Exact dimer ground states of a spin-½ chain with two dimers per cell

Each cell n ∈ ℤ has spins aₙ, bₙ, cₙ and dₙ of length ½ (ħ = 1), in that order. With Tₙ = aₙ + bₙ and Uₙ = cₙ + dₙ,

H = D + λV, D = Σₙ [0.5 Tₙ² + 0.5 Uₙ²], V = Σₙ [cₙ·Tₙ₊₁ + dₙ·Tₙ₊₁ + bₙ·Uₙ + bₙ₊₁·Uₙ].

Singlets on these dimers have energy 0. Bracket the range −λ₋ ≤ λ ≤ λ₊ in which no state is lower.

Bounds are rounded outwards (lower ones down, upper ones up). Percentages come from the printed bounds.

If C is a spin, or a sum of spins, outside a dimer of total spin T, and has length at most ℓ, then −r T²/2 ≤ C·T ≤ ℓ T²/2, with r = 1 for ℓ = ½ and ℓ + 1 otherwise, the triplet being the worst case. H ≥ 0 as long as each dimer's term in D pays for its terms in λV.

For λ > 0, the terms of V, grouped by dimer, obey (cₙ₋₁ + dₙ₋₁)·Tₙ ≥ −2 Tₙ²/2 and (bₙ + bₙ₊₁)·Uₙ ≥ −2 Uₙ²/2, so λ₊ ≥ 1/2. H is also the sum of the translates of

0.5 T₂² + 0.4 U₁² + 0.1 U₂² + λ[c₁·T₂ + d₁·T₂ + b₂·U₂ + b₂·U₁],

which on c₁…d₂ first turns negative at |λ| = 0.6000 for total spin 0, 0.6000 for 1 and 0.8181 for 2 (and no sooner for any other), so λ₊ ≥ 0.6.

Any state with ⟨λV⟩ < 0 wins once |λ| > ⟨D⟩/|⟨V⟩|. Trial states that gained little or nothing are left out. As a product state that repeats every cell, couple c₁ with a₂ to a singlet, so that ⟨c₁·a₂⟩ = −3/4; likewise d₁ with b₂. Per cell this has ⟨D⟩ = 3/2 and ⟨V⟩ = −9/4, so λ₊ ≤ 2/3. The best state of a finite run, with singlets elsewhere, gives λ₊ ≤ 0.6260 on a₁…b₂ (total spin 0). Sharing each term among its copies in a cluster, equally or optimally, gives these lower bounds on λ₊:

best cluster tried of each length | equal shares | optimized | short of 0.626 by | time
b₁…b₂ | 0.563 | 0.563 | 10% | 0.02 s
c₁…d₂ | 0.4999 | 0.6 | 4.2% | 0.03 s
b₁…d₂ | 0.466 | 0.615 | 1.8% | 0.03 s
b₁…a₃ | 0.466 | 0.615 | 1.8% | 0.04 s
b₁…b₃ | 0.563 | 0.6217 | 0.69% | 0.07 s
c₁…d₃ | 0.524 | 0.6227 | 0.53% | 0.1 s
b₁…d₃ | 0.503 | 0.6250 | 0.16% | 0.5 s
b₁…a₄ | 0.503 | 0.6250 | 0.16% | 2 s

So 0.625 ≤ λ₊ ≤ 0.626. The lower bound comes from the row b₁…d₃, and the upper from the finite run a₁…b₂, by separate certificates that are not printed.

For λ < 0, the terms of −V, grouped by dimer, obey −(cₙ₋₁ + dₙ₋₁)·Tₙ ≥ −Tₙ²/2 and −(bₙ + bₙ₊₁)·Uₙ ≥ −Uₙ²/2, so λ₋ ≥ 1.

As a product state that repeats every cell, point a₁, b₁, c₁, d₁ up. Per cell this has ⟨D⟩ = 2 and ⟨V⟩ = 2, so λ₋ ≤ 1. So λ₋ = 1 exactly.